Low levels of a potential that changes its power, bounded by tangent power laws

In the continuum in three dimensions, H = −∇² + V(r) (ħ = 1, mass ½), with V(r) = 0.5√(1 + r⁴). A level (n,ℓ) has n radial nodes and angular momentum ℓ. Bound (0,0), (0,1), (1,0), (0,2), (1,1), (2,0), (1,2), (0,4) and (2,1), with errors relative to each level's kinetic energy.

Bounds are rounded outwards (lower ones down, upper ones up). Errors and gaps come from the printed numbers.

Here V′ = r³/√(1 + r⁴) is positive, and V″ = r²(3 + r⁴)/(1 + r⁴)^(3/2). If V is a convex function of h(r), each tangent c + a h lies below V and bounds every level from below, by min–max. Concavity gives upper bounds. Any contact radius t is valid. The tables round the best t, and give the tangent's a and c, the level in the potential a h, and the bound that results. Errors are measured from the middle of the node count's intervals, in the last table.

For h = r², rV″ − V′ = 2r³/(1 + r⁴)^(3/2) is positive, so V is convex in h. Then a = 0.5t²/√(1 + t⁴) and c = 0.5/√(1 + t⁴). The oscillator gives E ≥ c + M√a, with M = 4n + 2ℓ + 3. This is best where t³V′ = t⁶/√(1 + t⁴) equals 0.5M².
level | M | t | a | c | level of a h | lower | error
(0,0) | 3 | 1.49 | 0.45589 | 0.2053 | 2.0256 | 2.230 | 5.6%
(0,1) | 5 | 1.9 | 0.48185 | 0.1335 | 3.4708 | 3.604 | 1.7%
(1,0) | 7 | 2.2 | 0.48966 | 0.1012 | 4.8983 | 4.999 | 3.0%
(0,2) | 7 | 2.2 | 0.48966 | 0.1012 | 4.8983 | 4.999 | 0.69%
(1,1) | 9 | 2.5 | 0.49372 | 0.0790 | 6.3239 | 6.402 | 1.5%
(2,0) | 11 | 2.8 | 0.495982 | 0.0633 | 7.7469 | 7.810 | 1.7%
(1,2) | 11 | 2.8 | 0.495982 | 0.0633 | 7.7469 | 7.810 | 0.80%
(0,4) | 11 | 2.8 | 0.495982 | 0.06326 | 7.74686 | 7.8101 | 0.17%
(2,1) | 13 | 3 | 0.49694 | 0.0552 | 9.1642 | 9.219 | 1.1%

For h = r⁴, rV″ − 3V′ = −2r⁷/(1 + r⁴)^(3/2) is negative, so V is concave in h. Then a = 0.25/√(1 + t⁴) and c = 0.25(2 + t⁴)/√(1 + t⁴). By scaling, E ≤ c + ε a^(1/3), where ε is a node-count bound for −∇² + r⁴.
level | ε | t | a | c | level of a h | upper | error
(0,0) | 3.7997 | 1.57 | 0.09398 | 0.759 | 1.728 | 2.49 | 20%
(0,1) | 7.1085 | 1.97 | 0.06238 | 1.064 | 2.819 | 3.89 | 15%
(1,0) | 11.645 | 2.4 | 0.04276 | 1.504 | 4.072 | 5.58 | 21%
(0,2) | 10.843 | 2.3 | 0.04644 | 1.392 | 3.897 | 5.29 | 11%
(1,1) | 16.033 | 2.7 | 0.03398 | 1.874 | 5.193 | 7.07 | 20%
(2,0) | 21.239 | 3 | 0.027608 | 2.2915 | 6.4192 | 8.72 | 22%
(1,2) | 20.644 | 2.9 | 0.02952 | 2.147 | 6.380 | 8.53 | 18%
(0,4) | 19.302 | 2.8 | 0.03163 | 2.008 | 6.104 | 8.12 | 7.8%
(2,1) | 26.351 | 3.2 | 0.02430 | 2.596 | 7.632 | 10.23 | 21%

A validated node count gives the true levels. They are shown with the gap between the best bounds above, the uncertified kinetic energy and mean radius, and the local power 1 + rV″/V′ there:
level | E between | envelope gap | ⟨T⟩ | ⟨r⟩ | power
(0,0) | 2.2862 and 2.2863 | 26% | 1.01 | 1.38 | 2.43
(0,1) | 3.6334 and 3.6335 | 17% | 1.73 | 1.81 | 2.17
(1,0) | 5.0710 and 5.0711 | 24% | 2.44 | 2.02 | 2.11
(0,2) | 5.0159 and 5.0160 | 12% | 2.44 | 2.16 | 2.09
(1,1) | 6.4503 and 6.4504 | 21% | 3.15 | 2.34 | 2.06
(2,0) | 7.8770 and 7.8771 | 24% | 3.86 | 2.52 | 2.05
(1,2) | 7.8409 and 7.8410 | 19% | 3.86 | 2.62 | 2.04
(0,4) | 7.81684 and 7.81685 | 8.0% | 3.87 | 2.73 | 2.04
(2,1) | 9.2699 and 9.2700 | 22% | 4.57 | 2.77 | 2.03

Of the eight steps between these levels in order of energy, the envelopes prove (0,0) < (0,1), (0,1) < (0,2), (1,0) < (1,1), (1,1) < (0,4) and (2,0) < (2,1). Convexity in r² itself (Baumgartner–Grosse–Martin) puts (1,0) above (0,2), (2,0) above (1,2) and (1,2) above (0,4), in fact by 0.055, 0.036 and 0.024.